Moment hierarchy for the transverse-field Ising ferromagnet on a 2/7-depleted square lattice, J = (−0.2, −1, −0.3, −0.8), h = 1.2

Spins 1/2 with Pauli matrices X, Y, Z sit on an infinite square lattice with 2/7 of its sites removed. Its 2D cell has five sites (A1, A2, B1, B2, C), and C(−1,0) is C shifted by (−1,0) cells. Each cell's six bonds form four symmetry classes:
class 1, J₁ = −0.2: A1–B1, A2–B2 (making dimers)
class 2, J₂ = −1: A1–A2 (making dimers)
class 3, J₃ = −0.3: A1–C, A2–C(−1,0) (making three-site paths)
class 4, J₄ = −0.8: B1–B2(0,−1) (making dimers)
H = Σ J ZᵢZⱼ − h Σ Xᵢ counts each bond once, with h = 1.2. Bound the ground-state energy per site, e.

Bounds and proved ranges are rounded outwards (lower ends down, upper ends up). Gaps and percentages come from the printed numbers.

Let z₁, z₂, z₃, z₄ be the means of ⟨ZZ⟩ over each class and x(A), x(B), x(C) those of ⟨X⟩ over each letter's sites. Then e = −0.08 z₁ − 0.2 z₂ − 0.12 z₃ − 0.16 z₄ − 0.48 x(A) − 0.48 x(B) − 0.24 x(C). Squares give a first bound. Products are symmetrized, so that anticommuting strings cancel, and a string outside H is bounded by ±1.
Call A1 site 0 and B1, A2, C sites 1 to 3, with T₁ = Z₀Z₁, T₂ = Z₀Z₂, T₃ = Z₀Z₃ and T₄ = X₀. For V = −1.1 + 0.03 T₁ + 0.42 T₂ + 0.02 T₃ + T₄,
  0 ≤ V² = 1.21 − 0.066 T₁ − 0.924 T₂ − 0.044 T₃ − 2.2 T₄ + 0.0009 T₁² + 0.0252 T₁T₂ + 0.0012 T₁T₃ + 0.06 T₁T₄ + 0.1764 T₂² + 0.0168 T₂T₃ + 0.84 T₂T₄ + 0.0004 T₃² + 0.04 T₃T₄ + T₄².
On average T₁ = z₁, T₂ = z₂, T₃ = z₃, T₄ = x(A), T₁² = 1, T₁T₂ ≤ 1, T₁T₃ ≤ 1, T₁T₄ = 0, T₂² = 1, T₂T₃ ≤ 1, T₂T₄ = 0, T₃² = 1, T₃T₄ = 0 and T₄² = 1, so −0.066 z₁ − 0.924 z₂ − 0.044 z₃ − 2.2 x(A) ≥ −2.4309.
Call B1 site 0 and A1, B2(0,−1) sites 1 to 2, with T₁ = Z₀Z₁, T₂ = Z₀Z₂ and T₃ = X₀. For V = −1.1 + 0.13 T₁ + 0.34 T₂ + T₃,
  0 ≤ V² = 1.21 − 0.286 T₁ − 0.748 T₂ − 2.2 T₃ + 0.0169 T₁² + 0.0884 T₁T₂ + 0.26 T₁T₃ + 0.1156 T₂² + 0.68 T₂T₃ + T₃².
On average T₁ = z₁, T₂ = z₄, T₃ = x(B), T₁² = 1, T₁T₂ ≤ 1, T₁T₃ = 0, T₂² = 1, T₂T₃ = 0 and T₃² = 1, so −0.286 z₁ − 0.748 z₄ − 2.2 x(B) ≥ −2.4309.
Call C site 0 and A1, A2(1,0) sites 1 to 2, with T₁ = Z₀Z₁+Z₀Z₂ and T₂ = X₀. For V = −1.1 + 0.23 T₁ + T₂,
  0 ≤ V² = 1.21 − 0.506 T₁ − 2.2 T₂ + 0.0529 T₁² + 0.46 T₁T₂ + T₂².
On average T₁ = 2z₃, T₂ = x(C), T₁² ≤ 4, T₁T₂ = 0 and T₂² = 1, so −1.012 z₃ − 2.2 x(C) ≥ −2.4216.
Multiplying by 0.2165, 0.2139 and 6/55 and adding gives e ≥ −1.31044 + R, with the remainder R = −0.00454 z₁ + 0.00005 z₂ − 0.00008 z₃ − 0.000003 z₄ − 0.0037 x(A) − 0.00942 x(B) (rounded away from zero). Since z₁ ≤ 1, z₂ ≥ −1, z₃ ≤ 1, z₄ ≤ 1, x(A) ≤ 1 and x(B) ≤ 1, R ≥ −0.0178. So e ≥ −1.3283.

Any state bounds e from above. These repeat a unit along the given cell vectors, perhaps with commuting or disjoint gates on top, so that interval arithmetic can evaluate them on the infinite lattice.
optimized unit | repeated by | e ≤
five unentangled spins | (1,0) (0,1) | −1.2003
five spins with 6 commuting gates exp(−iθSᶻSᶻ), one a bond, in local axes | (1,0) (0,1) | −1.2752
one 15-site cluster | (3,0) (0,1) | −1.2746
one 15-site cluster joined by three 4-site and one 3-site gate | (2,1) (1,−1) | −1.2777

The matrix ⟨P†Q⟩ over any list of operators is positive semidefinite in every state. A ground state averaged over symmetries keeps its energy, so entries can be equated under translations and 2 point operations, and many vanish or coincide by spin symmetries and time reversal. Optimizing over the remaining entries, or moments, is a semidefinite program, whose dual certificate is verified in interval arithmetic. Lists are centred on A1, B1 and C, with 1 included, and reach is the sum of an operator's sites' distances from the centre, in bonds. For example, with A1, B1, A2, C as sites 0 to 3, the matrix's real part includes
P \ Q | Z₀ | Z₁ | Z₂ | Z₃ | iY₀
Z₀ | 1 | z₁ | z₂ | z₃ | x(A)
Z₁ | z₁ | 1 | ⟨Z₁Z₂⟩ | ⟨Z₁Z₃⟩ | 0
Z₂ | z₂ | ⟨Z₁Z₂⟩ | 1 | ⟨Z₂Z₃⟩ | 0
Z₃ | z₃ | ⟨Z₁Z₃⟩ | ⟨Z₂Z₃⟩ | 1 | 0
iY₀ | x(A) | 0 | 0 | 0 | 1

rung | operators added (how many at each centre) | moments | e ≥ | relative gap to −1.2777 | seconds
1 | X, Y, Z to reach 1 (12+9+9); H's own bond strings to reach 1 (3+2+2) | 39 | −1.2870 | 0.73% | <0.1
2 | X, Y, Z to reach 2 (24+18+21); H's own bond strings to reach 5 (12+10+12) | 203 | −1.2799 | 0.17% | <0.1
3 | other Pauli strings on bonds to reach 1 (24+16+16) | 367 | −1.2786 | 0.070% | 0.1
4 | products of spins two steps apart to reach 2 (63+36+45) | 848 | −1.2784 | 0.055% | 0.4
5 | three-spin products to reach 2 (81+27+27) | 1029 | −1.2784 | 0.055% | 0.9
6 | X, Y, Z to reach 4 (63+54+57); other Pauli strings on bonds to reach 3 (56+40+48) | 3990 | −1.2780 | 0.023% | 14
Three-spin products live on connected triples.

Starting from rung 5's −1.2784, each group of operators is either dropped or extended by one shell, and the extensions' gains were used to choose rung 6:
operators | e ≥ if dropped | next reach (how many) | moments | e ≥ if extended
X, Y, Z | −1.2785 | 3 (39+33+39) | 1925 | −1.2780
H's own bond strings | −1.2785 | 7 (20+17+18) | 1547 | −1.2784
other Pauli strings on bonds | −1.2784 | 3 (56+40+48) | 1953 | −1.2783
products of spins two steps apart | −1.2785 | not run | – | –
three-spin products | −1.2784 | 3 (189+108+135) | 2523 | −1.2783

Rung 6 raises the −1.3283 worked out above to −1.2780, with a separate certificate that isn't printed. So −1.2780 ≤ e ≤ −1.2777. Quantum Monte Carlo on 960 sites at temperature 1/10 gives an uncertified −1.2777 ± 0.0004. Minimizing and maximizing a mean under rung 5 and e ≤ −1.2777 bounds it too.
symmetry-averaged mean | rung 6, uncertified | best trial state | proved range
z₁ | 0.097 | 0.095 | 0.064 to 0.145
z₂ | 0.393 | 0.392 | 0.349 to 0.441
z₃ | 0.136 | 0.133 | not run
z₄ | 0.319 | 0.319 | not run
x(A) | 0.908 | 0.909 | not run
x(B) | 0.944 | 0.944 | not run
x(C) | 0.981 | 0.982 | 0.966 to 0.990
ZZ on A1–B2(0,−1) (2 steps) | 0.046 | not run | 0.015 to 0.105
ZZ on A1–C(−1,0) (2 steps) | 0.076 | not run | 0.043 to 0.129
ZZ on A1–A1(1,0) (3 steps) | 0.020 | not run | −0.034 to 0.139
ZZ on A1–A2(0,−1) (3 steps) | 0.010 | not run | not run
ZZ on A1–B1(−1,0) (4 steps) | 0.004 | not run | not run

At other values of h, rung 5 and a state with commuting gates, its repeating unit and angles chosen afresh for each row, give these bounds, beside some of the rung's uncertified means:
h | e ≥ | e ≤ | relative gap | x(A) | x(B) | x(C) | ZZ on A1–B2(0,−1)
0.45 | −0.6687 | −0.6648 | 0.59% | 0.40 | 0.55 | 0.67 | 0.71
0.7 | −0.8357 | −0.8211 | 1.8% | 0.71 | 0.82 | 0.90 | 0.29
0.95 | −1.0489 | −1.0426 | 0.60% | 0.85 | 0.91 | 0.96 | 0.12
1.45 | −1.5150 | −1.5132 | 0.12% | 0.94 | 0.96 | 0.99 | 0.04
1.7 | −1.7555 | −1.7544 | 0.063% | 0.95 | 0.97 | 0.99 | 0.03
2.2 | −2.2430 | −2.2425 | 0.022% | 0.97 | 0.98 | 0.99 | 0.01